Li²⁺ in a hemisphere: local-energy bounds

In atomic units, H = −½∇² − 3/r acts in the 3D continuum region r < 1.5, z > 0, with ψ = 0 at r = 1.5 and ψ = 0 on the flat part of the boundary. Bound E, the second level with the angular factor cos θ, from both sides. Levels are counted within that sector.

Bounds, including intermediate ones, are rounded outwards (lower ones down, upper ones up). Gaps and shortfalls come from the printed numbers.

Removing the wall at r = 1.5 lowers every level, to the Coulomb level n = 1 + 2 = 3, so E ≥ −3²/(2·3²) = −0.5000. A share 0.29 of the kinetic energy holds −3/r above its level n = 2, −1.125/0.29. The other 0.71 sees the empty cavity, whose second level exceeds 13.26, so E ≥ 0.71·13.26 − 1.125/0.29 ≥ 5.535. The tangent 3/r ≤ (5/8)/r² + 18/5 turns the empty cavity's Bessel order 3/2 into 1. That function's second positive zero exceeds 7.015, so E ≥ 7.015²/4.5 − 18/5 ≥ 7.335.

The angular factor is an eigenfunction of the angular Laplacian with eigenvalue −2. Put r = 1.5x and write the radial function as r f(x). On 0 < x < 1,
  Hf = [−2x f″ − 8f′ − 18f]/(9x).
The boundary condition is f(1) = 0. Any such f with one simple node and a bounded local energy e = Hf/f is the second eigenfunction of H − e, with eigenvalue 0, so E lies between the extremes of e. The node is put at x = 7/13. For e to stay finite, f needs f′(0) = −(9/4)f(0) (the cusp), f″(1) = −4f′(1) and f″(7/13) = −(52/7)f′(7/13).

The simplest choice is f = 270284 − 608139x − 692384x² + 2726362x³ − 2343900x⁴ + 647777x⁵ = (1 − x)(7 − 13x)(38612 + 23443x − 103640x² + 49829x³). Then e = (3542026 − 2120800x − 896922x²)/(347508 + 210987x − 932760x² + 448461x³), which is least at x = 1 and greatest at x = 0, so 7.06 ≤ E ≤ 10.20.

Degree 9 allows:
  f = (1 − x)(7 − 13x)(3724 + 2261x − 7060x² − 3077x³ + 5589x⁴ + 2037x⁵ − 3621x⁶ + 975x⁷) = 26068 − 58653x − 46228x² + 149054x³ + 8883x⁴ − 137522x⁵ + 6570x⁶ + 105726x⁷ − 66573x⁸ + 12675x⁹,
  f′ = −58653 − 92456x + 447162x² + 35532x³ − 687610x⁴ + 39420x⁵ + 740082x⁶ − 532584x⁷ + 114075x⁸,
  f″ = −92456 + 894324x + 106596x² − 2750440x³ + 197100x⁴ + 4440492x⁵ − 3728088x⁶ + 912600x⁷,
  9x·Hf = 1980314x − 4533840x² − 3180420x³ + 10841866x⁴ + 1765836x⁵ − 14919900x⁶ + 9813780x⁷ − 1539486x⁸ − 228150x⁹,
  e = (282902 + 160600x − 520878x² − 237642x³ + 540630x⁴ − 145422x⁵ − 17550x⁶)/(33516 + 20349x − 63540x² − 27693x³ + 50301x⁴ + 18333x⁵ − 32589x⁶ + 8775x⁷).
Expand both polynomials in x^j(1 − x)^(7 − j):
j | numerator | denominator | ratio
0 | 282902 | 33516 | 8.441
1 | 2140914 | 254961 | 8.397
2 | 6383664 | 762390 | 8.373
3 | 9468538 | 1132902 | 8.358
4 | 7494852 | 884169 | 8.477
5 | 3191778 | 376749 | 8.472
6 | 702452 | 83214 | 8.442
7 | 62640 | 7452 | 8.406
The denominators are positive, so f has no other zero and e is a weighted mean of the ratios. Rows 3 and 4, rounded outwards, prove 8.357 ≤ E ≤ 8.477. Subdivision sharpens that to 8.390 ≤ E ≤ 8.449, with e least near x = 0.30.

The next level in the sector is Δ ≈ 12.5 higher. Polynomials that share a numerical solution's node, near x = 0.5379, are fitted to flatten e about its energy. Checked exactly, they give:
degree | lower | upper | gap/Δ | seconds
7 | 8.379 | 8.454 | 0.0060 | 0.01
9 | 8.4174 | 8.4202 | 2.2e-4 | 0.02
11 | 8.418740 | 8.418812 | 5.8e-6 | 0.02
13 | 8.4187741 | 8.4187754 | 1.0e-7 | 0.03

At E ≈ 8.4188 the eigenfunction's series begins 1 − 2.25x − 1.76x² + 5.62x³ + 0.580x⁴ − 5.45x⁵, and f/26068 begins 1 − 2.25x − 1.77x² + 5.72x³ + 0.341x⁴ − 5.28x⁵. The printed f of degree 9 has ⟨r⟩ ≈ 0.8028, against 0.8034 for the eigenfunction (both uncertified). Its bounds are 0.0047 Δ apart, while its mean energy is only 2.3e-6 Δ below E (from unrounded values). With the node held at 7/13, the fit of degree 13 gives only 8.387 ≤ E ≤ 8.452, a gap of 0.0052 Δ. The comparison bounds fall short of the best upper bound by 0.71 Δ (free atom), 0.23 Δ (shared kinetic energy) and 0.087 Δ (inverse-square tangent).

Local-energy bounds on the same level with ∂ψ/∂r = −σψ at r = 1.5:
σ | lower | upper
0 | 3.402 | 3.403
0.7 | 3.939 | 3.940
7 | 6.647 | 6.648
∞ (ψ = 0) | 8.418 | 8.419